The 5dπ level of NeH¹⁰⁺ at R = 3 bohr

An electron in ℝ³ has H = −½Δ − 10/r_A − 1/r_B in atomic units, with A and B fixed 3 apart. In ξ = (r_A+r_B)/3 and η = (r_B−r_A)/3, 5dπ has axial angular momentum m = 1, 2 nodes in ξ and one node in η. We enclose the 5dπ eigenvalue E.

Bounds are rounded outwards (lower ones down, upper ones up). Gaps and percentages come from the printed numbers, unless stated otherwise.

At R = 0 the level is the 5d state of charge 11, at −121/50. 4pπ and 5dπ never cross, so at large R they end at −25/8 (n = 4 on A) and −2 (n = 5 on A), 5dπ with parabolic numbers n₁ = 2, n₂ = 1.

With E = −(2/9)p², 2r_Ar_B(H−E) splits into
X = −∂(ξ²−1)∂ + 1/(ξ²−1) + p²(ξ²−1) − 33ξ on ξ > 1 and Y = −∂(1−η²)∂ + 1/(1−η²) + p²(1−η²) − 27η on |η| < 1.
Let α be X's third eigenvalue, and β Y's second. Both grow with p, and they cancel at the p of 5dπ. So any p and λ with α ≥ λ ≥ −β prove E ≥ −(2/9)p², and the reverse inequalities prove the reverse.

For a lower bound take p = 3.19 and λ = −6.6, and put ν = 33/2p = 150/29 and x = 6.38(ξ−1). Expand in Laguerre functions, f = √x e^(−x/2) Σ cₖLₖ⁽¹⁾(x), whose squared norms go as the binomials C(k+1,1). X is the diagonal 12.76(k+1) − ν(ν−1) − 33, plus D†D with D = x d/dx + x/2 − 121/29, minus 3.19/(x+12.76). D†D is a sum of squares that link neighbouring k. The last term is −1/4 plus more squares, since f²x/(x+12.76) is the minimum of (f−d)² + xd²/12.76 over a second series d with coefficients dₖ. Dropping the squares that reach k ≥ 4 can only lower X + 6.6. It leaves a diagonal tail ≥ 15.5 and this form, exact in the proof and rounded here:
−35.47c₀² − 45.42c₁² − 29.85c₂² + 11.23c₃² + (3.672c₀ + 2c₁)² + 2(2.672c₁ + 3c₂)² + 3(1.672c₂ + 4c₃)² + 0.25(c₀ − d₀)² + 0.5(c₁ − d₁)² + 0.75(c₂ − d₂)² + (c₃ − d₃)² + 0.03918(d₀ − d₁)² + 0.1176(d₁ − d₂)² + 0.2351(d₂ − d₃)².
Gaussian elimination, here and below on the exact form, gives the pivots 0.289 (d₀), −22.0 (c₀), 0.651 (d₁), −24.6 (c₁), 1.08 (d₂), 7.14 (c₂), 1.18 (d₃), 3.60 (c₃). Each negative one counts an eigenvalue under λ, and with 2 negative pivots, α ≥ −6.6.

On series Σ (2l+1)uₗPₗ⁽¹⁾(η) of associated Legendre functions, Y − 6.6 has the form Σ C(l+1,2)[(2l+1)(l²+l−33.6)uₗ² + 27(l+2)(uₗ−uₗ₊₁)² + 10.1761(l+2)(l+3)(uₗ−uₗ₊₂)²/(2l+3)]. Dropping the squares that reach l ≥ 8 leaves a tail ≥ 38.4 and this symmetric 7×7 band matrix:
l | diagonal | to l+1 | to l+2 | pivot
1 | 10.62 | −81 | −24.42 | 10.6
2 | 78.22 | −324 | −87.22 | −539
3 | 454.7 | −810 | −203.5 | 881
4 | 1682 | −1620 | −388.5 | 1095
5 | 4722 | −2835 | −657.5 | 1756
6 | 10053 | −4536 | – | 3061
7 | 14602 | – | – | 3233
With one negative pivot, β ≥ 6.6 and E ≥ −(2/9)(3.19)² ≥ −2.262.

For an upper bound keep every square, but set the coefficients with k ≥ 4 or l ≥ 8 to zero, which can only raise α and β. At p = 3.16, λ = −7 and ν = 825/158, X + 7 gives
−35.65c₀² − 46.03c₁² − 31.12c₂² + 9.069c₃² + (3.722c₀ + 2c₁)² + 2(2.722c₁ + 3c₂)² + 3(1.722c₂ + 4c₃)² + 4(0.7215c₃)² + 0.25(c₀ − d₀)² + 0.5(c₁ − d₁)² + 0.75(c₂ − d₂)² + (c₃ − d₃)² + 0.03956(d₀ − d₁)² + 0.1187(d₁ − d₂)² + 0.2373(d₂ − d₃)² + 0.3956d₃²,
with pivots 0.290 (d₀), −21.8 (c₀), 0.653 (d₁), −24.6 (c₁), 1.08 (d₂), 6.77 (c₂), 1.58 (d₃), −3.04 (c₃), so α < −7. Y − 7 gives Σ C(l+1,2)[(2l+1)(l²+l−34)uₗ² + 27(l+2)(uₗ−uₗ₊₁)² + 9.9856(l+2)(l+3)(uₗ−uₗ₊₂)²/(2l+3)]:
l | diagonal | to l+1 | to l+2 | pivot
1 | 8.965 | −81 | −23.97 | 8.97
2 | 70.59 | −324 | −85.59 | −661
3 | 433.7 | −810 | −199.7 | 811
4 | 1637 | −1620 | −381.3 | 973
5 | 4640 | −2835 | −645.2 | 1253
6 | 10943 | −4536 | – | 787
7 | 22705 | – | – | −29000
With 2 negative pivots, β < 7 and E < −2.219.

Keeping N Laguerre and L Legendre terms, and tuning p, gives these bounds on E. The spreads are the distances between the two bounds on α, and on β, at the true p.
N | L | α spread | β spread | lower | upper | gap/(−E) | time
0 | 0 | – | – | −5.83 | none | – | 5 ms
4 | 3 | 0.05 | 22 | −3.37 | −1.80 | 70% | 9 ms
4 | 5 | 0.05 | 5 | −2.51 | −2.17 | 15% | 8 ms
4 | 7 | 0.05 | 0.3 | −2.249 | −2.229 | 0.90% | 9 ms
5 | 9 | 8×10⁻⁵ | 0.002 | −2.23264 | −2.23251 | 0.0058% | 8 ms
5 | 11 | 8×10⁻⁵ | 5×10⁻⁶ | −2.2325237 | −2.2325190 | 0.00021% | 9 ms
6 | 11 | 1×10⁻⁶ | 5×10⁻⁶ | −2.23252150 | −2.23252112 | 1.7×10⁻⁵% | 10 ms
8 | 13 | 2×10⁻⁹ | 5×10⁻⁹ | −2.23252116976 | −2.23252116936 | 1.8×10⁻⁸% | 10 ms
The first row, with no squares, solves 12p + 16.5/p − 272.25/p² = 54.25. With long cuts but one whole group of squares omitted, the bound is −3.90 without 27(1−η) (75% too low), −2.75 without D†D (23% too low), −2.72 without p²(1−η²) (22% too low) and −2.2363 without the differences of the dₖ (0.17% too low).

Uncertified, the eigenfunctions of X and Y for 5dπ have ⟨ξ⟩ = 1.916, ⟨ξ²⟩ = 4.325, ⟨η⟩ = 0.512 and ⟨η²⟩ = 0.361. So ⟨1/r_A⟩ = (2/3)(1.916 + 0.512)/(4.325 − 0.361) = 0.408, ⟨1/r_B⟩ = (2/3)(1.916 − 0.512)/(4.325 − 0.361) = 0.236. Their unrounded values give ⟨−½Δ⟩ = 2.09 and, by the virial theorem, dE/dR = 0.049.

Changing B's charge at R = 3, cuts that reach a gap of 0.01% before rounding give:
Z_B | p | N | L | E
0 | 3.0 | 5 | 9 | [−2.0002, −1.9999]
0.25 | 3.0 | 5 | 9 | [−2.0576, −2.0574]
0.5 | 3.1 | 5 | 9 | [−2.1155, −2.1153]
0.75 | 3.1 | 5 | 9 | [−2.1739, −2.1737]
1 | 3.2 | 5 | 9 | [−2.2327, −2.2325]
1.25 | 3.2 | 5 | 9 | [−2.2919, −2.2917]
1.5 | 3.3 | 5 | 9 | [−2.3517, −2.3515]